Certified correlations of the spin-(1, ½, ½, 1) Heisenberg dimer–plaquette chain

Each cell n ∈ ℤ has spins aₙ, bₙ, cₙ and dₙ of lengths 1, ½, ½ and 1 (ħ = 1), and

H = Σₙ [aₙ·bₙ + aₙ·cₙ + bₙ·dₙ + cₙ·dₙ + 0.25 bₙ·cₙ + 0.5 dₙ·aₙ₊₁].

Bound the mean of O = aₙ·bₙ, averaged over n, in every ground state, and then other correlations.

Bounds are rounded outwards (lower ones down, upper ones up). Widths come from the printed bounds.

The spectrum of O runs from −1 to 0.5. A matrix-product state of bond dimension χ = 48 has energy at most U = −3.4746 per cell. A ground state of H is a trial state for H + tΣₙO, so if that operator's energy is at least L(t), then t⟨O⟩ ≥ L(t) − U.

For t = 1, that operator is the sum of the translates of

K = 2 a₂·b₂ + a₂·c₂ + b₂·d₂ + c₂·d₂ + 0.25 b₂·c₂ + 0.32 d₁·a₂ + 0.18 d₂·a₃.

The lowest sectors of K begin at −4.234 for total spin 0, −4.3752 for 1 and −4.013 for 2. So ⟨O⟩ ≥ (−4.376 + 3.4746)/1 ≥ −0.902.

For t = −0.5, take

K = 0.5 a₂·b₂ + a₂·c₂ + b₂·d₂ + c₂·d₂ + 0.25 b₂·c₂ + 0.2 d₁·a₂ + 0.3 d₂·a₃.

The lowest sectors of K begin at −3.084 for total spin 0, −3.219 for 1 and −2.844 for 2. So ⟨O⟩ ≤ (−3.219 + 3.4746)/(−0.5) ≤ −0.511.

Averaged over translations, any state's density matrix on the consecutive sites b₁, c₁, d₁, a₂, b₂, c₂, d₂, a₃, b₃ (written b₁…b₃) has equal marginals on its first and last five spins. Minimizing the energy over all such matrices, at round values of t picked with hindsight from the optimization below, gives:

t | L(t) | ⟨O⟩
−1 | −2.950 | ≤ −0.524
−0.5 | −3.200 | ≤ −0.549
−0.2 | −3.3933 | ≤ −0.406
0.5 | −3.929 | ≥ −0.909
1 | −4.356 | ≥ −0.882
2 | −5.266 | ≥ −0.896

With t optimized for each side, and shown rounded, the interval closes as follows. Each row rests on separate certificates, which are not printed. Widths are fractions of the operator's spectral range.

best cluster tried of each length, by L(0) | L(0) | best t (lower, upper) | ⟨O⟩ | width | time
a₁…a₂ | −3.730 | 14, −1.117 | −0.998 to −0.447 | 37% | 0.08 s
d₁…a₃ | −3.556 | 1.28, −0.687 | −0.898 to −0.526 | 25% | 0.2 s
c₁…a₃ | −3.556 | 1.28, −0.69 | −0.896 to −0.529 | 24% | 0.3 s
a₁…d₂ | −3.556 | 1.28, −0.70 | −0.896 to −0.531 | 24% | 0.6 s
b₁…b₃ | −3.537 | 1.04, −0.618 | −0.882 to −0.555 | 22% | 2 s

Without any U, b₁…b₃ allows −1 to 0.5; with U = −2.437 (χ = 1), −1 to 0.218; with U = −3.121 (χ = 2), −0.997 to −0.200; with U = −3.409 (χ = 4), −0.928 to −0.465.

The same method bounds other means. The last two columns, from the density matrix that gives L(0) and from the trial state, are uncertified.

operator | spectral range | proved on b₁…b₃ | width | at L(0) | trial state
aₙ·bₙ | 1.5 | −0.882 to −0.555 | 22% | −0.739 | −0.728
bₙ·cₙ | 1 | 0.223 to 0.25 | 2.7% | 0.250 | 0.250
dₙ·aₙ₊₁ | 3 | −1.466 to −1.074 | 13% | −1.293 | −1.252
(dₙ·aₙ₊₁)² | 3 | 1.904 to 2.610 | 24% | 2.259 | 2.131
cₙ·aₙ₊₁ | 1.5 | 0.251 to 0.481 | 15% | 0.400 | 0.347
aₙ·dₙ | 3 | 0.725 to 1 | 9.2% | 0.935 | 0.864
cₙ·bₙ₊₁ | 1 | −0.273 to −0.040 | 23% | −0.154 | −0.116
aₙ·aₙ₊₁ | 3 | −1.269 to −0.478 | 26% | −0.919 | −0.660
aₙ·bₙ₊₁ | 1.5 | 0.096 to 0.451 | 24% | 0.339 | 0.215

These averages over n have consequences. The spins aₙ and bₙ are entangled for at least some n, as −0.555 < −0.5, the limit for separable states. The term 0.25 bₙ·cₙ has a positive mean energy, at least 0.055. The spins dₙ and aₙ₊₁ are entangled for at least some n, as −1.074 < −1.